Anticommutation bounds for the Γ model on an 11-site fragment of the square lattice

With Pauli matrices X, Y, Z on 11 sites, H is the sum of
YᵢZⱼ + ZᵢYⱼ on i–j = 2–5, 3–6, 4–8, 9–11
XᵢZⱼ + ZᵢXⱼ on i–j = 1–4, 2–3, 5–6, 7–9, 8–10
XᵢYⱼ + YᵢXⱼ on i–j = 1–2, 4–5, 7–8, 9–10
Bound its lowest eigenvalue E₀.

Bounds, including those on the stars' eigenvalues, are rounded outwards (lower ones down, upper ones up). Percentages come from the printed bounds.

The 26 terms alone give E₀ ≥ −26×1 = −26. If strings P anticommute in pairs, (Σ cP)² = Σ c². Split H into such groups, and add up their minima:
  Y₂Z₅ + X₅Z₆ + X₄Y₅ ≥ −√3
  Z₂Y₅ + X₂Z₃ + X₁Y₂ ≥ −√3
  Y₃Z₆ + Z₅X₆ ≥ −√2
  Z₃Y₆ + Z₂X₃ ≥ −√2
  Y₄Z₈ + X₈Z₁₀ + X₇Y₈ ≥ −√3
  Z₄Y₈ + Z₈X₁₀ + Y₇X₈ ≥ −√3
  Y₉Z₁₁ + X₇Z₉ + X₉Y₁₀ ≥ −√3
  Z₉Y₁₁ + Z₇X₉ + Y₉X₁₀ ≥ −√3
  X₁Z₄ + Y₁X₂ ≥ −√2
  Z₁X₄ + Y₄X₅ ≥ −√2
So E₀ ≥ −6×√3 − 4×√2 ≥ −16.050.

Halving some terms between two groups does better:
  Y₂Z₅ + Z₂X₃ + Y₁X₂ ≥ −√3
  Z₂Y₅ + X₂Z₃ + X₁Y₂ ≥ −√3
  Y₃Z₆ + Z₅X₆ ≥ −√2
  Z₃Y₆ + X₅Z₆ ≥ −√2
  0.5Y₄Z₈ + X₁Z₄ + X₄Y₅ ≥ −1.5
  0.5Y₄Z₈ + X₈Z₁₀ + X₇Y₈ ≥ −1.5
  0.5Z₄Y₈ + Z₁X₄ + Y₄X₅ ≥ −1.5
  0.5Z₄Y₈ + Z₈X₁₀ + Y₇X₈ ≥ −1.5
  Y₉Z₁₁ + X₇Z₉ + X₉Y₁₀ ≥ −√3
  Z₉Y₁₁ + Z₇X₉ + Y₉X₁₀ ≥ −√3
So E₀ ≥ −4×√3 − 2×√2 − 4×1.5 ≥ −15.757.

Or split H into stars, each with half of each of one site's bonds. Their lowest eigenvalues are at least −1.367 for {1,3,6,7,10}, −1.708 for {2,4,5,8,9} and −1 for {11}, so E₀ ≥ −16.375.

From above, take a stabilizer state with Y₂Z₅ = Z₂Y₅ = Y₃Z₆ = Z₃Y₆ = X₁Z₄ = Z₁X₄ = X₇Z₉ = Z₇X₉ = X₈Z₁₀ = Z₈X₁₀ = −1. The other 16 terms average 0, as each anticommutes with one of these (Y₄Z₈ with X₁Z₄, Z₄Y₈ with Z₁X₄, Y₉Z₁₁ with X₇Z₉, Z₉Y₁₁ with Z₇X₉, X₂Z₃ with Y₂Z₅, Z₂X₃ with Y₂Z₅, X₅Z₆ with Y₂Z₅, Z₅X₆ with Z₂Y₅, …). So E₀ ≤ −10×1 = −10.

A Lanczos vector on 2048 states certifies E₀ ≤ −13.62166. Relative to that upper bound, the groups are 16% off, the stars 20% and the stabilizer state 27%. A moment bound minimizes ⟨H⟩ requiring only ⟨O†O⟩ ≥ 0, for O in the span of 1 and:
  the 33 single Paulis (495 moments after symmetry): no gain over −26
  the 26 terms, knowing only which anticommute (Lovász): E₀ ≥ −15.714, 15% off
  the terms, with their true products (291 moments): E₀ ≥ −15.714, 15% off
  + all strings on a site or bond (4950 moments, 27 s): E₀ ≥ −14.201, 4.3% off

Uncertified means of each type of term:
term | Lovász | last relaxation | a ground state
YZ | −0.554 | −0.573 | −0.551
ZY | −0.553 | −0.555 | −0.538
XZ | −0.640 | −0.604 | −0.614
ZX | −0.640 | −0.520 | −0.543
XY | −0.610 | −0.473 | −0.385
YX | −0.610 | −0.544 | −0.486